Contact forces on a line: energy bounds for AAABC with masses 6 : 1 : 1

Particles on a continuous line, at zero total momentum, have H = Σpᵢ²/2mᵢ − Σgᵢⱼ δ(xᵢ − xⱼ), with ħ = 1, masses m_A = 6, m_B = 1 and m_C = 1, and couplings g_AA = 3, g_AB = 1, g_AC = 3 and g_BC = 1. Like particles are bosons. Bound the bottom E of the spectrum of AAABC, and test its stability.

Bounds given as decimals are rounded outwards (lower ones down, upper ones up), and decimal values of ε down. Percentages come from the printed numbers.

Pairs. If the kinetic energy is shared out as Σaᵢⱼpᵢⱼ², with pᵢⱼ conjugate to xᵢ − xⱼ, each attractive pair contributes at least −g²/4a. With μ the reduced mass, the naive a = 1/(8μ) drops the pairs' overall motion, and Hall and Post's a = (mᵢ + mⱼ)/(2μΣm) does not. Their optimized version also mixes spectators' momenta into each pᵢⱼ (particles are numbered alphabetically). Percentages are gaps to the best upper bound, relative to its size.
The attractive pairs AA, AB, AC and BC get a = (1/24, 7/48, 7/48, 1/4) and E ≥ 3 × (−54) + 3 × (−12/7) + 3 × (−108/7) − 1 = −1501/7 (143%), or a = (1/10, 49/240, 49/240, 1/10) and E ≥ 3 × (−45/2) + 3 × (−60/49) + 3 × (−540/49) − 5/2 = −5230/49 (21%). With p₁₂ = (p₁ − p₂)/2, p₁₄ = (p₁ − p₄)/2 + (39/83)(p₂ + p₃) + (77/166)p₅, p₁₅ = (p₁ − p₅)/2 + (7/19)(p₂ + p₃) + (13/38)p₄ and p₄₅ = (p₄ − p₅)/2 − (1/3)(p₁ + p₂ + p₃), the shares can be a = (0.10608, 0.14826, 0.20977, 0.14049), rounded down, and E ≥ −102.65 (16%).

Orderings. Cut space into the orderings of the particles, and split each contact's g into shares y and y′ for the two orderings that meet there. In one ordering, give the particles numbers u that step up by y from left to right. Completing the squares |∂ᵢΨ + 2mᵢuᵢΨ|², with Σmu shifted to 0, absorbs those shares and leaves the energy ε = −2[Σmu² − (Σmu)²/Σm], so E ≥ min ε. One choice is y = g/2. Another is Barta's, 2mᵢuᵢ = −∂ᵢ ln ψ for ψ = exp(−Σκᵢⱼ|xᵢ − xⱼ|) with κ = μg, and then ε is ψ's local energy. Mirror images are counted together.
Here κ = 9 (AA), 6/7 (AB), 18/7 (AC) and 1/2 (BC).
ordering | ε for y = g/2 | 2mu from ψ | its ε
AAABC | −2899/40 | −150/7, −24/7, 102/7, 29/14, 115/14 | −2599/28
AAACB | −3691/40 | −150/7, −24/7, 102/7, 101/14, 43/14 | −2455/28
AABAC | −52 | −150/7, −24/7, 5/14, 114/7, 115/14 | −95.15
AABCA | −791/8 | −150/7, −24/7, 5/14, 43/14, 150/7 | −82.30
AACAB | −722/5 | −150/7, −24/7, 29/14, 138/7, 43/14 | −78.50
AACBA | −4219/40 | −150/7, −24/7, 29/14, 19/14, 150/7 | −80.58
ABAAC | −2179/40 | −150/7, −19/14, −12/7, 114/7, 115/14 | −95.28
ABACA | −1081/10 | −150/7, −19/14, −12/7, 43/14, 150/7 | −82.42
ACAAB | −5611/40 | −150/7, −43/14, 12/7, 138/7, 43/14 | −80.34
BAAAC | −799/10 | −43/14, −138/7, −12/7, 114/7, 115/14 | −93.19
Halving is limited by AACAB, where u = (0, 3/2, 3, 9/2, 5) and E ≥ −2[169 − 44²/20] = −722/5 (63%). Barta's choice is limited by ABAAC, and gives E ≥ −95.28 (7.8%).

Best shares. Maximizing min ε, with y + y′ ≥ g at each contact, is a convex problem, whose solution is rounded here. The last column compares its multipliers with the orderings' probabilities in the best one-term trial state, each rounded so that they add up to 1.
ordering | y | ε | probability
AAABC | 1.5, 1.5, −0.162, 2.777 | −88.48 | 0.107 / 0.105
AAACB | 1.5, 1.5, 2.339, −1.777 | −88.50 | 0.233 / 0.245
AABAC | 1.5, 0.448, 1.162, 2.431 | −88.52 | 0.044 / 0.042
AABCA | 1.5, 0.37, 1.293, 0.569 | −88.46 | 0.015 / 0.015
AACAB | 1.5, 1.456, 0.661, −0.035 | −88.45 | 0.101 / 0.106
AACBA | 1.5, 1.479, −0.293, 1.035 | −88.50 | 0.015 / 0.016
ABAAC | 1.044, 0.552, 1.5, 2.442 | −88.47 | 0.048 / 0.045
ABACA | 1.014, 0.63, 1.521, 0.558 | −88.50 | 0.016 / 0.016
ACAAB | 0.572, 1.544, 1.5, −0.014 | −88.51 | 0.104 / 0.106
BAAAC | −0.044, 1.5, 1.5, 2.428 | −88.49 | 0.317 / 0.304
So E ≥ −88.52, and with six decimals in y, E ≥ −88.486 (0.095%, 0.08 s).

Upper bounds. The state exp(−Σ c × gap between neighbours) is continuous if each rate c depends only on the two groups that the gap separates, and an ordering then has weight Π1/c, as does its mirror image.
Barta's ψ has c = 150/7 (A|AABC), 43/14 (B|AAAC), 115/14 (C|AAAB), 174/7 (AA|ABC), 319/14 (AB|AAC), 49/2 (AC|AAB) and 72/7 (BC|AAA), and the weighted mean of its unrounded ε gives E ≤ −88.26. Rates (22, 3.3, 7.7, 25, 23, 25, 10) give −88.316, and a sum of six such terms gives −88.402 (6.0 s).

Result. The same method bounds the fragments, whose energies are the break-up thresholds. For the whole cluster, −88.486 ≤ E ≤ −88.402. The thresholds obey E(AAAC) ≥ −82.535, E(AAAB) ≥ −57.762, E(AAA) + E(BC) ≥ −54.250 and E(AABC) ≥ −30.108, and the rest are no lower than the last, so AAABC is stable by at least 5.8.